Cutting a 12-site piece of the triangular lattice into fragments: lower bounds in the Hubbard model

The sites, with one orbital each, lie on a triangular grid:

   1   2
 3   4   5   6   7   8
   9  10  11      12

The 20 nearest-neighbour bonds are 1–2, 3–4–5–6–7–8, 9–10–11, 1–3, 1–4, 2–4, 2–5, 3–9, 4–9, 4–10, 5–10, 5–11, 6–11, 7–12 and 8–12. The Hamiltonian is H = −t Σ hᵢⱼ + U Σ nᵢ↑nᵢ↓, where hᵢⱼ = Σσ (c†ᵢσ cⱼσ + h.c.) hops along a bond. Here t = −1 and U = 3, so energies are in units of |t|.

We bound E₀, the lowest energy of this finite lattice model with 13 electrons, using interacting pieces of at most four sites.

Bounds are rounded outwards (lower ones down, upper ones up, after a tiny safety margin that can shift even round values), unless marked “about”. Gaps and percentages come from the printed numbers.

From above, the best determinant found gives −8.022 and a Lanczos vector of spin 1/2 over 731,808 determinants gives E₀ ≤ −9.256, with a hopping energy of −16.8. For a lower bound, put xᵢ = nᵢ − 1 and qᵢ = xᵢ²/2. Since Σxᵢ = 1, the on-site terms equal 3Σqᵢ + 1.5, and any multiple μ(Σxᵢ − 1) can be subtracted. If H is cut into pieces, E₀ is at least the sum of their lowest eigenvalues, each taken over all electron numbers N and spins S (Anderson's bound).

Start with the bonds. Each term is shared equally among those of the 20 pieces that contain it. Here μ = 2.4, which leaves a constant of 3.9. Like pieces share a row.

piece | how many | N, S | energy ≥
h₁₂ + q₁ + q₂ − 0.8(x₁ + x₂) | 5 | 2, 0 | −1.562
h₁₄ + q₁ + 0.5q₄ − 0.8x₁ − 0.4x₄ | 4 | 2, 0 | −1.687
h₂₅ + q₂ + 0.6q₅ − 0.8x₂ − 0.48x₅ | 3 | 2, 0 | −1.657
h₄₅ + 0.5q₄ + 0.6q₅ − 0.4x₄ − 0.48x₅ | 1 | 2, 0 | −1.746
h₄,₁₀ + 0.5q₄ + 0.75q₁₀ − 0.4x₄ − 0.6x₁₀ | 1 | 2, 0 | −1.719
h₅,₁₀ + 0.6q₅ + 0.75q₁₀ − 0.48x₅ − 0.6x₁₀ | 1 | 2, 0 | −1.694
h₇₈ + q₇ + 1.5q₈ − 0.8x₇ − 1.2x₈ | 2 | 2, 0 | −1.492
h₈,₁₂ + 1.5(q₈ + q₁₂) − 1.2(x₈ + x₁₂) | 1 | 3, 1/2 | −1.451
h₉,₁₀ + q₉ + 0.75q₁₀ − 0.8x₉ − 0.6x₁₀ | 2 | 2, 0 | −1.617

So E₀ ≥ 3.9 − 5×1.562 − 4×1.687 − 3×1.657 − 1.746 − 1.719 − 1.694 − 2×1.492 − 1.451 − 2×1.617 = −28.457. The pieces' ground states disagree: ⟨q₈⟩ is 0.181 in {7, 8} but 0.250 in {8, 12} (the symmetry-averaged trial state has 0.145). Moving a little of a term to the piece where it contributes the higher energy raises the sum.

The next table tunes the shares, then adds a free-electron piece that spans the whole graph (its minimum is −Σ|one-electron levels|), and then lets overlapping pieces trade terms Sᵢ·Sⱼ, xᵢxⱼ and longer hops that cancel in the sum. Each entry has its own tuned μ.

pieces | how many | sites in each | equal | tuned | free piece | trades | gap/hopping energy | seconds
bonds | 20 | 2 | −28.37 | −28.03 | −14.07 | −14.07 | 29% | 2.5
connected triples | 36 | 3 | −19.38 | −14.83 | −12.32 | −12.06 | 17% | 11
connected sets of four | 62 | 4 | −17.93 | −11.28 | −11.05 | −10.76 | 9.0% | 130

For the connected sets of four, the three steps remove 77%, 3% and 3% of the equal shares' gap. Without the free piece, the tuned bonds do worse than simply dropping U, which gives about −18.36.

Here is a whole certificate on the bonds, with the shares from the column “tuned” rounded. Here μ = 2.8, which leaves a constant of 4.3. Copies are images under the symmetry (8↔12). A piece's slack is its mean in the symmetry-averaged trial state less its bound.

piece | copies | N, S | energy ≥ | slack
h₁₂ + 0.9q₁ + 0.7q₂ − (x₁ + x₂) | 1 | 2, 0 | −1.640 | 0.943
h₁₃ + 0.8(q₁ + q₃) − (x₁ + x₃) | 1 | 2, 0 | −1.640 | 0.708
h₁₄ + 1.3q₁ + 0.3q₄ − 0.8(x₁ + x₄) | 1 | 2, 0 | −1.640 | 1.037
h₂₄ + 1.2q₂ + 0.5q₄ − 0.9(x₂ + x₄) | 1 | 2, 0 | −1.620 | 0.765
h₂₅ + 1.1q₂ + 0.6q₅ − 0.9x₂ − x₅ | 1 | 2, 0 | −1.622 | 0.748
h₃₄ + 1.3q₃ + 0.3q₄ − 0.9(x₃ + x₄) | 1 | 2, 0 | −1.640 | 1.049
h₃₉ + 0.9q₃ + 0.8q₉ − 0.9x₃ − x₉ | 1 | 2, 0 | −1.622 | 0.825
h₄₅ + 0.8(q₄ + q₅) + 0.8(x₄ + x₅) | 1 | 2, 0 | −1.640 | 1.631
h₄₉ + 0.4q₄ + 1.2q₉ − 0.9(x₄ + x₉) | 1 | 2, 0 | −1.640 | 0.843
h₄,₁₀ + 0.7q₄ + q₁₀ − 0.1(x₄ + x₁₀) | 1 | 2, 0 | −1.620 | 1.242
h₅₆ + 0.4q₅ + 1.3q₆ − 0.9(x₅ + x₆) | 1 | 2, 0 | −1.620 | 1.174
h₅,₁₀ + 0.7q₅ + 0.9q₁₀ − 0.8(x₅ + x₁₀) | 1 | 2, 0 | −1.640 | 0.983
h₅,₁₁ + 0.5q₅ + 1.2q₁₁ − 0.9(x₅ + x₁₁) | 1 | 2, 0 | −1.620 | 1.021
h₆₇ + 0.8q₆ + 1.2q₇ − 0.9x₆ − 1.2x₇ | 1 | 2, 0 | −1.575 | 0.664
h₆,₁₁ + 0.9q₆ + 0.7q₁₁ − (x₆ + x₁₁) | 1 | 2, 0 | −1.640 | 1.055
h₇₈ + 0.9q₇ + 2.3q₈ − 0.8x₇ − 1.8x₈ | 2 | 3, 1/2 | −1.512 | 1.082
h₈,₁₂ + 0.7(q₈ + q₁₂) − (x₈ + x₁₂) | 1 | 2, 0 | −1.681 | 0.166
h₉,₁₀ + q₉ + 0.6q₁₀ − 0.9x₉ − x₁₀ | 1 | 2, 0 | −1.642 | 0.769
h₁₀,₁₁ + 0.5q₁₀ + 1.1q₁₁ − 0.9(x₁₀ + x₁₁) | 1 | 2, 0 | −1.640 | 1.063

So E₀ ≥ 4.3 − 1.640 − 1.640 − 1.640 − 1.620 − 1.622 − 1.640 − 1.622 − 1.640 − 1.640 − 1.620 − 1.620 − 1.640 − 1.620 − 1.575 − 1.640 − 2×1.512 − 1.681 − 1.642 − 1.640 = −28.106. The slacks of all copies add up to 18.850, which is this certificate's gap, and 11% of that lies in the piece on {7, 8} and its image. The best entry in the table of all the cuts gives −10.76 ≤ E₀ ≤ −9.256.